Concavity in a coupling for two electrons on a graph of six sites and eleven bonds

The bonds ⟨ij⟩ are 1–2, 1–3, 2–4, 2–5, 2–6, 3–4, 3–5, 3–6, 4–5, 4–6, 5–6. An up and a down electron hop with amplitude −t, and have energy U on the same site and V on bonded sites. Bound the lowest eigenvalue E(U) over the whole range given, and at its midpoint the ground-state mean O of dH/dU, which is the projector on sharing a site.
  (a) t = 1; V = 2; 0 ≤ U ≤ 4
  (b) t = 1; V = 3; −4 ≤ U ≤ 0
  (c) t = 2 on 1–2, 1–3, 4–5, 4–6, 5–6 and 1 elsewhere; V = 1; −1 ≤ U ≤ 5

Bounds are rounded outwards (lower ones down, upper ones up). Percentages come from the rounded numbers as printed.

(a) Let ψ depend on the particles' sites, in the order named. No off-diagonal element is positive, so by Perron–Frobenius some ground state is nonnegative and has every symmetry. Up to the site permutations (4 5 6), (2 3) and (4 5), and exchanging the electrons, the amplitudes (with their weights) are ψ₁ on [1,1] (1), ψ₂ on [1,2] (4), ψ₃ on [1,4] (6), ψ₄ on [2,2] (2), ψ₅ on [2,3] (2), ψ₆ on [2,4] (12), ψ₇ on [4,4] (3), ψ₈ on [4,5] (6). The weight w counts the configurations that share an amplitude. H is symmetric for the squared norm Σ wψ², and ⟨H⟩ = Σ wψ(Hψ)/Σ wψ². On the amplitudes, H acts as
  (Hψ)₁ = Uψ₁ − 4ψ₂
  (Hψ)₂ = −ψ₁ + 2ψ₂ − 3ψ₃ − ψ₄ − ψ₅
  (Hψ)₃ = −2ψ₂ − 2ψ₃ − 2ψ₆
  (Hψ)₄ = −2ψ₂ + Uψ₄ − 6ψ₆
  (Hψ)₅ = −2ψ₂ − 6ψ₆
  (Hψ)₆ = −ψ₃ − ψ₄ − ψ₅ − ψ₇ − 2ψ₈
  (Hψ)₇ = −4ψ₆ + Uψ₇ − 4ψ₈
  (Hψ)₈ = −4ψ₆ − 2ψ₇

For any positive ψ, the lowest level is a weighted average of the entry-by-entry ratios Hψ/ψ, as the overlap of ψ with that nonnegative ground state shows. So the least ratio is a lower bound (Barta). Barta's bound at the two ends:
  at U = 0, ψ = (17, 27, 34, 52, 52, 46, 59, 48) gives Hψ = (−108, −169, −214, −330, −330, −293, −376, −302) and E ≥ −376/59 ≥ −6.38
  at U = 4, ψ = (11, 26, 36, 30, 51, 40, 33, 40) gives Hψ = (−60, −148, −204, −172, −292, −230, −188, −226) and E ≥ −23/4 = −5.75
A minimum of linear functions is concave, so in between E lies above the chord through these bounds: E ≥ −6.38 + 0.1575U.

The trial state (3, 6, 8, 9, 12, 10, 10, 10) gives
  E ≤ [−72 − 864 − 2304 − 1296 − 1728 − 7080 − 2400 − 3600 + (9 + 162 + 300)U]/(9 + 144 + 384 + 162 + 288 + 1200 + 300 + 600) = (−19344 + 471U)/3087,
so −6.065 ≤ E(2) ≤ −5.96. The midpoint's ground state is a trial state at both ends, so E(midpoint ± s) ≤ E(midpoint) ± sO. Thus (−5.75 + 5.96)/2 ≤ O ≤ (−5.96 + 6.38)/2, or 0.105 ≤ O ≤ 0.210. Numerically (uncertified) E(2) ≈ −5.961 and O ≈ 0.153, so the range is 69% of |O|.

(b) Now
  (Hψ)₁ = Uψ₁ − 4ψ₂
  (Hψ)₂ = −ψ₁ + 3ψ₂ − 3ψ₃ − ψ₄ − ψ₅
  (Hψ)₃ = −2ψ₂ − 2ψ₃ − 2ψ₆
  (Hψ)₄ = −2ψ₂ + Uψ₄ − 6ψ₆
  (Hψ)₅ = −2ψ₂ − 6ψ₆
  (Hψ)₆ = −ψ₃ − ψ₄ − ψ₅ + ψ₆ − ψ₇ − 2ψ₈
  (Hψ)₇ = −4ψ₆ + Uψ₇ − 4ψ₈
  (Hψ)₈ = −4ψ₆ − 2ψ₇ + ψ₈

Barta's bound at the two ends:
  at U = −4, ψ = (11, 9, 9, 32, 15, 15, 37, 16) gives Hψ = (−80, −58, −66, −236, −108, −110, −272, −118) and E ≥ −59/8 ≥ −7.38
  at U = 0, ψ = (19, 27, 37, 53, 53, 42, 58, 42) gives Hψ = (−108, −155, −212, −306, −306, −243, −336, −242) and E ≥ −168/29 ≥ −5.80
The chord gives E ≥ −5.8 + 0.395U.

The trial state (4, 4, 5, 11, 8, 7, 13, 7) gives
  E ≤ [−64 − 416 − 960 − 1100 − 800 − 3696 − 2184 − 1974 + (16 + 242 + 507)U]/(16 + 64 + 150 + 242 + 128 + 588 + 507 + 294) = (−11194 + 765U)/1989,
so −6.590 ≤ E(−2) ≤ −6.39. The ends then give (−5.8 + 6.39)/2 ≤ O ≤ (−6.39 + 7.38)/2, or 0.295 ≤ O ≤ 0.495. Numerically E(−2) ≈ −6.400 and O ≈ 0.385, so the range is 52% of |O|.

(c) Now
  (Hψ)₁ = Uψ₁ − 8ψ₂
  (Hψ)₂ = −2ψ₁ + ψ₂ − 3ψ₃ − 2ψ₄ − 2ψ₅
  (Hψ)₃ = −2ψ₂ − 4ψ₃ − 4ψ₆
  (Hψ)₄ = −4ψ₂ + Uψ₄ − 6ψ₆
  (Hψ)₅ = −4ψ₂ − 6ψ₆
  (Hψ)₆ = −2ψ₃ − ψ₄ − ψ₅ − 3ψ₆ − ψ₇ − 2ψ₈
  (Hψ)₇ = −4ψ₆ + Uψ₇ − 8ψ₈
  (Hψ)₈ = −4ψ₆ − 4ψ₇ − 3ψ₈

Barta's bound at the two ends:
  at U = −1, ψ = (11, 12, 16, 18, 16, 20, 31, 27) gives Hψ = (−107, −126, −168, −186, −168, −211, −327, −285) and E ≥ −95/9 ≥ −10.56
  at U = 5, ψ = (17, 30, 45, 28, 43, 48, 44, 56) gives Hψ = (−155, −281, −432, −268, −408, −461, −420, −536) and E ≥ −461/48 ≥ −9.61
The chord gives E ≥ −10.402 + 0.158U, with its left end kept and its slope rounded down.

The trial state (5, 7, 10, 8, 10, 12, 14, 15) gives
  E ≤ [−280 − 1932 − 6120 − 1600 − 2000 − 16992 − 7056 − 13410 + (25 + 128 + 588)U]/(25 + 196 + 600 + 128 + 200 + 1728 + 588 + 1350) = (−49390 + 741U)/4815,
so −10.086 ≤ E(2) ≤ −9.94. The ends then give (−9.61 + 9.94)/3 ≤ O ≤ (−9.94 + 10.56)/3, or 0.110 ≤ O ≤ 0.207. Numerically E(2) ≈ −9.952 and O ≈ 0.154, so the range is 63% of |O|.